Choosing N-representability conditions beyond P, Q and G: 6 electrons in 6 orbitals of the triplet C[C]C1C=C1 with its C3–C5 bond stretched to 1.70 Å

The triplet C₅H₆ (SMILES C[C]C1C=C1, with its heavy atoms numbered from the left), with its C3–C5 bond stretched from 1.54 to 1.70 Å. Bond lengths in Å: C1–H7 1.09. We keep 6 electrons in 6 localized ROHF/6-31G orbitals of the triplet, and freeze the other 30. Filled in the mean field: 1 = σ(C1–H7), 2 = σ(C3–C5). Half filled: 3 = p(C2), 4 = sp(C2). Empty: 5 = σ*(C3–C5), 6 = σ*(C1–H7).

H = Σ h_pq E_pq + ½ Σ (pq|rs)(E_pq E_rs − δ_qr E_ps), where E_pq = a_p†a_q + b_p†b_q, and a and b annihilate up and down electrons. Our bounds are for this finite model, defined by these rounded integrals, with h_pq = h_qp, (pq|rs) = (qp|rs) = (rs|pq) and all others zero. Repulsion integrals under 8 were replaced by their mean field. All energies are in millihartree.
h11 = −2167, h22 = −1936, h33 = −1806, h44 = −1900, h55 = −1361, h66 = −1295, h12 = −7, h13 = 23, h14 = −21, h16 = −90, h23 = 124, h24 = 29, h25 = −81, h34 = 8, h35 = −59, h36 = −7, h45 = −4, h46 = −7, h56 = 6
(11|11) = 668, (11|22) = 157, (11|33) = 258, (11|44) = 272, (11|55) = 162, (11|66) = 626, (22|22) = 527, (22|33) = 295, (22|44) = 260, (22|55) = 518, (22|66) = 158, (33|33) = 480, (33|44) = 461, (33|55) = 306, (33|66) = 256, (44|44) = 581, (44|55) = 278, (44|66) = 268, (55|55) = 549, (55|66) = 162, (66|66) = 633
(16|16) = 156, (23|23) = 38, (25|25) = 135, (34|34) = 36, (35|35) = 37, (45|45) = 9
(11|13) = 28, (11|14) = −39, (11|23) = −27, (11|35) = 30, (11|36) = −17, (11|45) = 9, (11|46) = 15, (22|13) = −8, (22|14) = 8, (22|16) = 16, (22|23) = 52, (22|25) = 16, (22|35) = −45, (22|36) = 8, (22|45) = −22, (33|13) = −18, (33|14) = 18, (33|16) = 31, (33|23) = −57, (33|24) = −11, (33|25) = 17, (33|35) = 59, (33|36) = 17, (33|45) = 16, (33|46) = −15, (44|13) = −16, (44|14) = 24, (44|16) = 28, (44|23) = −63, (44|24) = −18, (44|25) = 32, (44|35) = 66, (44|36) = 16, (44|45) = 31, (44|46) = −23, (55|13) = −9, (55|14) = 9, (55|16) = 17, (55|23) = 43, (55|25) = 37, (55|35) = −42, (55|36) = 9, (55|45) = −19, (66|13) = 26, (66|14) = −35, (66|16) = −10, (66|23) = −26, (66|35) = 30, (66|36) = −18, (66|45) = 9, (66|46) = 18
(13|16) = −9, (14|16) = 10, (16|36) = 13, (16|46) = −16, (23|24) = 8, (23|25) = −32, (23|35) = −34, (23|45) = −11, (24|25) = −13, (24|35) = −8, (25|35) = 30, (34|45) = 9, (35|45) = 12

How cheaply can we bound the energy E of the lowest triplet to within 0.15? The variational 2-RDM (two-electron reduced density matrix) lower bound, or bootstrap, is a semidefinite program. Its unknowns are the one- and two-body moments (expectation values), and it minimizes ⟨H⟩ under conditions that the true state meets. The moments that it finds, the minimizer, need not be those of any state. They can be taken real, and averaged over spin rotations. For an open shell, averaging over rotations makes the program smaller but the bound weaker. We start with the sum rules ⟨N⟩ = 6, ⟨E_pq N⟩ = 6⟨E_pq⟩ and ⟨S²⟩ = 2, and with ⟨O†O⟩ ≥ 0 for every O that removes two electrons (the P condition), adds two (Q) or moves one (G). At each step we try further conditions, going on to larger ones, up to a limit, if none gains much. We shortlist them by their results, and from that list keep the cheapest that meets the target, or else the cheapest that gains at least half as much as the best.

For orbital 1, say, n1 = E11, m1 = 2 − n1, q1 = n1 − 1, S1 is its spin, and z1, s1 and d1 project on zero, single and double occupation. A configuration lists the number of electrons in each orbital. The upper bound comes from a trial state, here the lowest triplet eigenvector, at −7568.179. Its main configurations, with their weights rounded down, are 221100 96.8%, 201120 1.2%, 021102 0.81%, 211110 0.65%, 202110 0.11%, 210120 0.10%. Numbers are computed in floating point unless they are called proved. Proved bounds are rounded outwards. Unproved energies and gains can be off by 1 in their last digit, as we round them so that they add up. Working uses the printed numbers, an expectation value given without working uses the unrounded moments, and a 0 may be a small number rounded.

Step 1. P, Q and G give −7570.165, which leaves a gap of 1.986. We show a few of the moments, rounded, in units of 10⁻⁴. We mostly pick ones that differ a lot from the trial state's, or that a test below depends on.
moment | meaning | trial state | minimizer
d5 | σ*(C3–C5) doubly occupied | 136 | 185
z2 | σ(C3–C5) empty | 140 | 187
S2·S3 | spin correlation of σ(C3–C5) and p(C2) | −30 | −97
S2·S4 | spin correlation of σ(C3–C5) and sp(C2) | 13 | 76
S4·S5 | spin correlation of sp(C2) and σ*(C3–C5) | 11 | 75
E32 | an electron from σ(C3–C5) to p(C2) | −277 | −370
E52² | a pair from σ(C3–C5) to σ*(C3–C5) | −2219 | −2347
Against the trial state, the minimizer changes the terms of H that move no electrons by +5.48. Among the others, it saves most on moving an electron from σ(C3–C5) to p(C2) (−1.72), then a pair from σ(C3–C5) to σ*(C3–C5) (−1.72), then an electron from σ(C3–C5) to σ*(C3–C5) (−1.43).

Erdahl's T1 condition is ⟨O†O + OO†⟩ ≥ 0 for any sum O of products of three annihilators. The three-body terms cancel. T2 is like T1, but for products of a creator followed by two annihilators. The negative eigenvalues of the whole T1 matrix, over spin orbitals, add up to −1428 in those units, with most weight on products of the orbitals 235 (27%), 245 (15%), 136 (9%) and 146 (6%). Those of T2 add up to −4740, led by 2†23 (9%), 5†35 (8%), 5†45 (5%) and 2†24 (5%).

To find the numbered tests, we scan thousands of simple inequalities at the minimizer, and pick a few that it breaks, favouring short ones with a large estimated gain. For contrast, we sometimes add one that it meets.

(1) The spin of sp(C2) can couple to σ*(C3–C5) only while that holds one electron, and S4·S5 is −¾ in a singlet and ¼ in a triplet. So S4·S5 ≤ ¼ s5.
⟨¼ s5 − S4·S5⟩ = ¼(27) − 75 ≈ −68, which is impossible. The trial state gives 10.4.

(2) An odd number of electrons in p(C2) leaves a net spin. With Y = q3 and T = 2 S2 + S3, Y + 2Tz is odd, so its square is at least 1, and averaging over rotations gives 3Y² + 4T² ≥ 3.
⟨Y²⟩ = ⟨1 − s3⟩ = 10000 − 9901 = 99
⟨T²⟩ = ⟨3 s2 + ¾ s3 + 4 S2·S3⟩ = 3(27) + ¾(9901) + 4(−97) ≈ 7119
⟨3Y² + 4T² − 3⟩ = 3(99) + 4(7119) − 30000 = −1227, which is impossible. The trial state gives 559. Mixing in 1227/1786 ≈ 69% of the trial state would repair it, so alone it can close at most that much of the gap.

T2′ extends T2 by letting each of its two squares add its own single annihilators, on any of the same orbitals, to O. Braces limit O to some orbitals. Three sets in braces give the orbitals for each of O's three factors. Doublet or quartet limits O to that spin. We can ask that a few orbitals have a positive reduced density matrix, with only the electron numbers and spins that the other orbitals can complete. Its higher moments are new unknowns, shared with any other condition on those orbitals.
A condition's cost is its number of Lagrange multipliers: one for an equation or inequality, and r(r + 1)/2 for each spin block with r rows, which makes 2034 for P, Q and G. Its least eigenvalue is that of its matrix at the current minimizer, in the moments' units, with a row for each distinct product of operators. Its gain is the rise in the bound when we add it and solve again. A density matrix has a row for each allowed state. Higher moments are chosen to make the least eigenvalue as large as possible, even where kept conditions share them.
To search for good orbitals for a type of condition, we estimate the gains of many choices, solve with up to three of the most promising, and list the best. Other candidates may just take the orbitals of a numbered test. In all we solve with 15 conditions, and list 10.
condition | cost | least eigenvalue | gain
(2) alone | 1 | – | 0.160
(1) alone | 1 | – | 0.132
density matrix of {4,5} | 15 | −34 | 0.186
(2) for every choice of orbitals | 30 | – | 0.288
quartet T2 on {2,3,5} | 45 | −79 | 0.614
T1 on {2,3,4,5} | 220 | −102 | 1.459
density matrices of all pairs | 225 | −35 | 0.580
doublet T1 on {2,5}{2,3,4}{2,5,6} | 231 | −98 | 1.016
T2′ on {2,5}†{2,5}{2,3,5} | 274 | −75 | 0.806
T2 on {2,3,5} | 423 | −79 | 0.900
We keep T1 on {2,3,4,5}, and the gap falls to 0.527.

Step 2.
moment | meaning | trial state | minimizer
m2n6 | holes in σ(C3–C5) times electrons in σ*(C1–H7) | 6 | 261
S1·S4 | spin correlation of σ(C1–H7) and sp(C2) | 0 | −20
S3·S6 | spin correlation of p(C2) and σ*(C1–H7) | 0 | 22
E61² | a pair from σ(C1–H7) to σ*(C1–H7) | −1817 | −1834
E41E13 | electrons from σ(C1–H7) to sp(C2) and from p(C2) to σ(C1–H7) | −1 | −105

The negative eigenvalues of T1 add up to −1190, led by 136 (11%), 146 (10%), 126 (9%) and 226 (7%). Those of T2 add up to −4594, led by 5†26 (7%), 2†15 (6%), 1†13 (3%) and 1†14 (3%).

(3) The spin of σ(C1–H7) can't pair fully with p(C2) and sp(C2) at once. They have spin j ≤ 1, and its product with a spin ½ is at least −(j + 1)/2. So S1·(S3 + S4) ≥ −s1.
⟨s1 + S1·S3 + S1·S4⟩ = 2 + (−2) + (−20) = −20, which is impossible. The trial state gives 3.2.

(4) This tests the amplitude for moving an electron from p(C2) to sp(C2) with the T2 operators u = E31a6, v = E36a1 and w = E41a6, writing (u,v) for ⟨u†v + vu†⟩.
(u,u) = ⟨½ m1 + ½ n6 + ½ m1q3 − ½ m1n6 − ½ q3n6 − 2 S1·S3⟩ = ½(177) + ½(179) + ½(0) − ½(351) − ½(−6) − 2(−2) = 9.5
(v,v) = ⟨½ m1 + ½ n6 + ½ m1q3 − ½ m1n6 − ½ q3n6 − 2 S3·S6⟩ = ½(177) + ½(179) + ½(0) − ½(351) − ½(−6) − 2(22) = −38.5, which is already impossible
(w,w) = ⟨½ m1 + ½ n6 + ½ m1q4 − ½ m1n6 − ½ q4n6 − 2 S1·S4⟩ = ½(177) + ½(179) + ½(13) − ½(351) − ½(10) − 2(−20) = 44
(u,v) = ⟨−¼ m1 − ¼ n6 − ¼ m1q3 + ¼ m1n6 + ¼ q3n6 + S1·S3 − S1·S6 + S3·S6⟩ = −¼(177) − ¼(179) − ¼(0) + ¼(351) + ¼(−6) + (−2) − 0 + 22 = 17.25
(u,w) = ⟨−½ E43n6 + E41E13⟩ = −½(−17) + (−105) = −96.5
(v,w) = ⟨−½ E41E13 − ½ E63E46⟩ = −½(−105) − ½(−25) = 65
For O = u − v + w, (O,O) = 9.5 + (−38.5) + 44 − 2(17.25) + 2(−96.5) − 2(65) = −342.5, which is impossible. The trial state gives 3.7.

(5) W = S1·S6 − 2 S3·S6 vanishes unless σ*(C1–H7) has an unpaired electron. If only orbital 1 has one too, W ≥ −¾, and if only 3 has, W ≥ −½. If both have, W is −¼ in the quartet and ¼ ± ½√7 in the doublets. So, rounding down, W ≥ −(9/8) s6.
⟨(9/8) s6 + S1·S6 − 2 S3·S6⟩ = (9/8)(1) + 0 − 2(22) ≈ −43, which is impossible. The trial state gives 1.2.

We solve with 19 conditions, and list 12.
condition | cost | least eigenvalue | gain
(5) alone | 1 | – | 0.014
(4) alone | 1 | – | 0.080
T2 on {3,4}†{1}{6} | 13 | −44 | 0.117
T2 on {3,6} | 39 | −29 | 0.017
(3) for every choice of orbitals | 60 | – | 0.024
density matrix of {1,3,6} | 103 | −2.8 | 0.073
density matrix of {1,3,4} | 103 | −6.1 | 0.107
T1 on {1,3,4,6} | 220 | −48 | 0.208
doublet T1 on {2,5}{2,3,4}{2,5,6} | 231 | −29 | 0.023
T2′ on {1,3,4}†{1}{5,6} | 274 | −44 | 0.151
doublet T2 on {2,3,4,5}†{1}{3,5,6} | 300 | −47 | 0.178
doublet T1 on {1,6}{3,6}{2,3,4,5} | 351 | −48 | 0.172
The last addition has cut the gain of doublet T1 on {2,5}{2,3,4}{2,5,6} from 1.016 to 0.023. We keep T2 on {3,4}†{1}{6}, and the gap falls to 0.410.

Step 3. The unit is now 10⁻⁵.
moment | meaning | trial state | minimizer
m1m2 | holes in σ(C1–H7) times holes in σ(C3–C5) | 63 | 2740
m2n6 | holes in σ(C3–C5) times electrons in σ*(C1–H7) | 64 | 2779
S1·S2 | spin correlation of σ(C1–H7) and σ(C3–C5) | 0 | 44
E61² | a pair from σ(C1–H7) to σ*(C1–H7) | −18169 | −18338
E64m4 | an electron from sp(C2) to σ*(C1–H7), times holes in sp(C2) | 195 | 15

The negative eigenvalues of T1 add up to −8506, led by 226 (12%), 155 (10%), 136 (10%) and 146 (6%). Those of T2 add up to −36477, led by 5†26 (11%), 2†15 (10%), 5†25 (3%) and 1†22 (3%).

(6) This tests the amplitude for moving an electron from sp(C2) to σ*(C1–H7) with the T2′ operators u = E46a1, v = q4a1 and w = q3a1.
(u,u) = ⟨½ m1 + ½ n6 + ½ m1q4 − ½ m1n6 − ½ q4n6 − 2 S4·S6⟩ = ½(1758) + ½(1771) + ½(84) − ½(3484) − ½(67) − 2(3) = 25
(v,v) = ⟨1 − s4⟩ = 100000 − 99820 = 180
(w,w) = ⟨1 − s3⟩ = 100000 − 99574 = 426
(u,v) = ⟨E64 − E64m4 − ½ E64m1⟩ = 276 − 15 − ½(80) = 221
(u,w) = ⟨E64q3⟩ = 151
(v,w) = ⟨q3q4⟩ = −88
For O = 2u − 2v − w, (O,O) = 4(25) + 4(180) + 426 − 8(221) − 4(151) + 4(−88) = −1478, which is impossible. The trial state gives 638.

(7) The spin of σ(C3–C5) can couple to σ(C1–H7) only while that holds one electron. So S1·S2 ≤ ¼ s1.
⟨¼ s1 − S1·S2⟩ = ¼(16) − 44 = −40, which is impossible. The trial state gives 6.5.

(8) X = m2 − n6, or 2 less the electrons in σ(C3–C5) and σ*(C1–H7), takes integer values, so X² ≥ X.
⟨X⟩ = ⟨m2 − n6⟩ = 3747 − 1771 = 1976
⟨X²⟩ = ⟨m2 + n6 + 2 z2 + 2 d6 − 2 m2n6⟩ = 3747 + 1771 + 2(1427) + 2(880) − 2(2779) = 4574
⟨½X(X − 1)⟩ = ½(4574) − ½(1976) = 1299, so it holds. The trial state gives 3922.

We solve with 20 conditions, and list 12.
condition | cost | least eigenvalue | gain
(8) alone | 1 | – | 0.000
(6) with any coefficients | 6 | −182 | 0.037
density matrix of {1,2} | 15 | −21 | 0.002
(7) for every choice of orbitals | 30 | – | 0.013
T1 on {1,4,6} | 37 | −116 | 0.024
doublet T1 on {4,6}{1,3,4}{1,3,6} | 171 | −197 | 0.075
quartet T2 on {1,4,6}†{1,3,6}{2,3,6} | 171 | −47 | 0.019
T1 on {1,3,4,6} | 220 | −202 | 0.091
density matrices of all pairs | 225 | −39 | 0.033
T2′ on {3,4}†{1}{3,4,6} | 231 | −110 | 0.045
quartet T2 on {2,3,4,5} | 300 | −13 | 0.039
T2′ on {1,2,3,4,6}†{6}{1,6} | 340 | −76 | 0.026
We keep doublet T1 on {4,6}{1,3,4}{1,3,6}, and the gap falls to 0.335.

Step 4.
moment | meaning | trial state | minimizer
d6 | σ*(C1–H7) doubly occupied | 857 | 870
m1m2 | holes in σ(C1–H7) times holes in σ(C3–C5) | 63 | 2440
m2n6 | holes in σ(C3–C5) times electrons in σ*(C1–H7) | 64 | 2487
S4·S6 | spin correlation of sp(C2) and σ*(C1–H7) | 1 | −27
E52 | an electron from σ(C3–C5) to σ*(C3–C5) | 374 | 364
Against the trial state, the minimizer changes the terms of H that move no electrons by +0.67. Among the others, it saves most on moving an electron from σ(C3–C5) to σ*(C3–C5) (−0.18), then a pair from σ(C3–C5) to σ*(C3–C5) (−0.15), then a pair from σ(C1–H7) to σ*(C1–H7) (−0.13).

The negative eigenvalues of T1 add up to −8225, led by 156 (11%), 126 (10%), 226 (9%) and 155 (7%). Those of T2 add up to −35489, led by 5†26 (8%), 2†15 (7%), 4†16 (3%) and 5†25 (3%).

(9) W = 3 S4·S6 + 2 S3·S6 vanishes unless σ*(C1–H7) has an unpaired electron. If only orbital 4 has one too, W ≥ −9/4, and if only 3 has, W ≥ −3/2. If both have, W is 5/4 in the quartet and −5/4 ± ½√7 in the doublets. So, rounding down, W ≥ −(21/8) s6.
⟨(21/8) s6 + 3 S4·S6 + 2 S3·S6⟩ = (21/8)(15) + 3(−27) + 2(−20) ≈ −82, which is impossible. The trial state gives 45. So alone it can close at most 82/127 ≈ 65% of the gap.

We solve with 25 conditions, and list 11.
condition | cost | least eigenvalue | gain
(9) alone | 1 | – | 0.006
T1 on {2,4,6} | 37 | −174 | 0.004
doublet T2 on {5}†{4,6}{1,3,4} | 66 | −291 | 0.014
density matrix of {3,4,6} | 103 | −9.8 | 0.053
doublet T1 on {1,4}{2,5}{4,6} | 105 | −256 | 0.021
T1 on {1,3,4,6} | 220 | −40 | 0.016
quartet T2 on {2,3,4,5} | 300 | −11 | 0.033
T2 on {3,4,6} | 423 | −77 | 0.020
density matrix of {2,3,4,5} | 813 | −4.7 | 0.152
T1 on {1,2,3,4,6} | 875 | −342 | 0.055
T2 on {1,2,3,4,5,6}†{1,6}{5,6} | 1074 | −441 | 0.051
We keep the density matrix of {2,3,4,5}, and the gap falls to 0.183.

Step 5.
moment | meaning | trial state | minimizer
m1m2 | holes in σ(C1–H7) times holes in σ(C3–C5) | 63 | 2556
m1n6 | holes in σ(C1–H7) times electrons in σ*(C1–H7) | 3407 | 3445
m2n6 | holes in σ(C3–C5) times electrons in σ*(C1–H7) | 64 | 2557
E61² | a pair from σ(C1–H7) to σ*(C1–H7) | −18169 | −18248
E64n5 | an electron from sp(C2) to σ*(C1–H7), times electrons in σ*(C3–C5) | 10 | −1272

The negative eigenvalues of T1 add up to −7976, led by 156 (13%), 226 (10%), 155 (9%) and 126 (9%). Those of T2 add up to −34715, led by 2†15 (9%), 5†26 (9%), 1†15 (3%) and 5†25 (3%).

(10) This tests the amplitude for moving an electron from sp(C2) to σ*(C1–H7) with the T2′ operators u = E46a1, v = q3a1 and w = n5a1.
(u,u) = ⟨½ m1 + ½ n6 + ½ m1q4 − ½ m1n6 − ½ q4n6 − 2 S4·S6⟩ = ½(1736) + ½(1751) + ½(21) − ½(3445) − ½(−5) − 2(−27) = 88
(v,v) = ⟨1 − s3⟩ = 100000 − 99636 = 364
(w,w) = ⟨n5 + 2 d5⟩ = 3631 + 2(1371) = 6373
(u,v) = ⟨E64q3⟩ = 263
(u,w) = ⟨E64n5⟩ = −1272
(v,w) = ⟨q3n5⟩ = −99
For O = 8u − 3v + w, (O,O) = 64(88) + 9(364) + 6373 − 48(263) + 16(−1272) − 6(−99) = −17101, which is impossible. The trial state gives 11942. So alone it can close at most 17101/29043 ≈ 59% of the gap.

(11) An odd number of electrons in σ(C1–H7), sp(C2) and σ*(C1–H7) leaves a net spin. With Y = m1 − q4 − n6 and T = S1 + S4 + S6, Y + 2Tz is odd, so 3Y² + 4T² ≥ 3.
⟨Y²⟩ = ⟨1 + m1 + n6 + 2 z1 − s4 + 2 d6 − 2 m1q4 − 2 m1n6 + 2 q4n6⟩ = 100000 + 1736 + 1751 + 2(855) − 99878 + 2(869) − 2(21) − 2(3445) + 2(−5) = 115
⟨T²⟩ = ⟨¾ s1 + ¾ s4 + ¾ s6 + 2 S1·S4 + 2 S1·S6 + 2 S4·S6⟩ = ¾(25) + ¾(99878) + ¾(13) + 2(−19) + 2(−1) + 2(−27) = 74843
⟨3Y² + 4T² − 3⟩ = 3(115) + 4(74843) − 300000 = −283, which is impossible. The trial state gives 128.

We solve with 17 conditions, and list 10.
condition | cost | least eigenvalue | gain
(10) alone | 1 | – | 0.012
(10) with any coefficients | 6 | −254 | 0.015
(11) for every choice of orbitals | 20 | – | 0.009
T2 on {4,6} | 39 | −11 | 0.004
density matrix of {1,4,6} | 103 | −0.94 | 0.008
T1 on {1,4,5,6} | 220 | −259 | 0.024
density matrices of all pairs | 225 | −14 | 0.017
quartet T2 on {3,4,5,6} | 300 | −139 | 0.028
quartet T2 on {1,3,4,6}†{1,5,6}{2,5,6} | 300 | −99 | 0.014
doublet T1 on {1,4}{2,3,4,5}{2,3,5,6} | 903 | −525 | 0.094
We keep doublet T1 on {1,4}{2,3,4,5}{2,3,5,6}, and the gap falls to 0.089.

These five additions cost 2120, and meet the target. Leaving out each addition in turn would lose 0.000, 0.000, 0.022, 0.155 and 0.094. So T1 on {2,3,4,5}, the costliest that the target can spare, could now be dropped, which would save 220 and leave a gap of 0.089. For comparison, P, Q and G would leave 0.184 with all of T1 at a cost of 2695, or 0.009 with all of T2′ at a cost of 30201.

For the member of the multiplet with Sz = S, which S₊ annihilates, instead of the average over rotations, P, Q and G alone would cost 5772 and leave an energy gap of 0.033.

For the conditions that we kept, the Lagrange multipliers write H as a constant plus terms with nonnegative expectation values (a sum-of-squares certificate, too long to print). Rounding them and the trial state, checking in exact arithmetic and rounding the result outwards proves −7568.269 ≤ E ≤ −7568.178.
Evaluating the certificate in the trial state shows where the remaining gap is, rounded so as to add up: 0.002 in P, 0.003 in Q, 0.023 in G, 0.006 in doublet T1 on {4,6}{1,3,4}{1,3,6}, 0.007 in the density matrix of {2,3,4,5} and 0.048 in doublet T1 on {1,4}{2,3,4,5}{2,3,5,6}. The other conditions have under 0.001 each.